Zero-point energy of ¹⁴N¹⁶O⁻ from local energies

The ³Σ⁻ state of ¹⁴N¹⁶O⁻, not rotating and with electron spin ignored, is modelled in cm⁻¹ on the whole line by

H = −9.957 d²/dx² + V, V = 49970y² − 2500y³ + 4100y⁴, y = 1 − e⁻ˣ < 1.

Here x = 2.1(r − 1.269) for a bond length r in Å, and the reduced mass 7.4664 u gives the kinetic coefficient K = 9.957. V was fitted to B3LYP/def2-TZVPPD energies from 1.08 to 1.62 Å (rms error 10 cm⁻¹ about its unrounded minimum) and made to keep a single well outside that range; the rounded numbers define H.

Enclose the lowest eigenvalue E₀, and test the spectroscopic formulas for ¹⁴N¹⁶O⁻ against it. All claims are about this model, not about experiment.

Bounds, including any figure marked "at least", are rounded outwards (lower ones down, upper ones up). Slacks and percentages come from the printed numbers.

Expanding, V = 49970(x² − 1.05x³ + 0.7404x⁴ + …). Perturbation theory then gives levels Y₀₀ + ωₑ(v + ½) − ωₑxₑ(v + ½)², with ωₑ = 2√(9.957·49970) = 1410.74631, ωₑxₑ = 9.52551 and Dunham's constant Y₀₀ = 0.36318.

A Morse curve D(y − η)² has levels (2v + 1)√(KD)(1 − η) − K(v + ½)². With D = 49588 and η = 0, V minus that curve is about 382y² − 2500y³ + 4100y⁴, which is at least 0 (lowest at y = 0.000). So

E₀ ≥ √(9.957·49588) − 9.957/4 ≥ 700.1.

For A = d/dx + W(y), H = K A†A + U with U = V − KW² + K(1 − y)dW/dy, so E₀ ≥ min U. A linear W repeats the Morse comparison. A term wy² in W would cancel the −2500y³ at w ≈ −1.77, and keeps U bounded below for |w| < √(4100/9.957) = 20.3. Take

W = −0.5249 + 70.89y − 1.76y²,
U ≈ 703.108 + 0.1028y − 51.18y² − 15.4y³ + 4069y⁴.

U has minima 702.947 at y = −0.078 and 702.948 at y = 0.080, so E₀ ≥ 702.94. That removes 87% of the Morse bound's slack. It is still 0.41 under the best upper bound below, 703.350298. In an uncertified grid solution the discarded K⟨A†A⟩ accounts for 0.00069 cm⁻¹, and the rest is the mean of U above the bound.

From above, take φ = exp(−70.46x − 71e⁻ˣ). Integrating by parts, 142⟨yⁿ⁺¹⟩ = (1.08 − n)⟨yⁿ⟩ + n⟨yⁿ⁻¹⟩, so ⟨y⟩ = 0.007606, ⟨y²⟩ = 0.0070465384, ⟨y³⟩ = 6.1468×10⁻⁵ and ⟨y⁴⟩ = 0.00014804. The kinetic energy is 9.957·70.46/2, and

E₀ ≤ ⟨H⟩ ≈ 350.78511 + 352.11552 − 0.15367 + 0.60696, at most 703.3540.

The local energy Hφ/φ ≈ 704.04 + 56.56y − 223.2y² − 2500y³ + 4100y⁴ has variance σ² = 16.531. Also V ≥ 49700(y − 0.0004)² − 2, which puts E₁ above 2085. Temple's inequality, E₀ ≥ ⟨H⟩ − σ²/(E₁ − ⟨H⟩), then lowers ⟨H⟩ by 16.531/(2085 − 703.3540) ≈ 0.01196, to E₀ ≥ 703.3419.

Now multiply φ by a polynomial F(y). Any positive ψ gives Barta's bound E₀ ≥ min Hψ/ψ, which is the factorization with W = −ψ′/ψ; a linear program chooses F for it. Temple's bound uses the F of lowest energy (Ritz's). Each slack is the distance below 703.350298, relative to the anharmonic shift |E₀ − ωₑ/2| = 2.02.

degree ≤ | Barta | slack | Temple | slack | Ritz (upper) | time
0 | 620.2 | 4120% | 703.3419 | 0.42% | 703.3540 | 200 ms
2 | 698.0 | 265% | 703.3419 | 0.42% | 703.3540 | 400 ms
4 | 703.07 | 14% | 703.350293 | 0.00025% | 703.350299 | 600 ms
6 | 703.3481 | 0.11% | 703.350297 | 5.0×10⁻⁵% | 703.350298 | 700 ms
8 | 703.35014 | 0.0078% | 703.350297 | 5.0×10⁻⁵% | 703.350298 | 1.1 s

Barta's certificate for degree ≤ 4 is F = 1 − 0.01507y + 0.043y² + 0.619y³ + 0.24y⁴. Its local energy dips to 703.070 at y = −0.083 and 703.074 at y = 0.081, while φ has an rms width of 0.084 in y. Sturm's theorem shows that neither F nor (H − 703.07)(Fφ)/φ has a root with y ≤ 1.

Barta's bound passes Temple's for φ alone at degree 6. For ¹⁴N¹⁶O⁻ the best enclosure is 703.350297 ≤ E₀ ≤ 703.350298 cm⁻¹. Hence ωₑ/2 = 705.37 is too high by at least 2.0, ωₑ/2 − ωₑxₑ/4 = 702.992 is too low by at least 0.35 and ωₑ/2 − ωₑxₑ/4 + Y₀₀ = 703.35496 is too high by at least 0.0046.

Gaps and ratios use the printed bounds unless stated. Intermediate decimals and uncertified values are each rounded from full precision. The final lower bound is the table's at degree 6, and the worked certificates are lower rungs.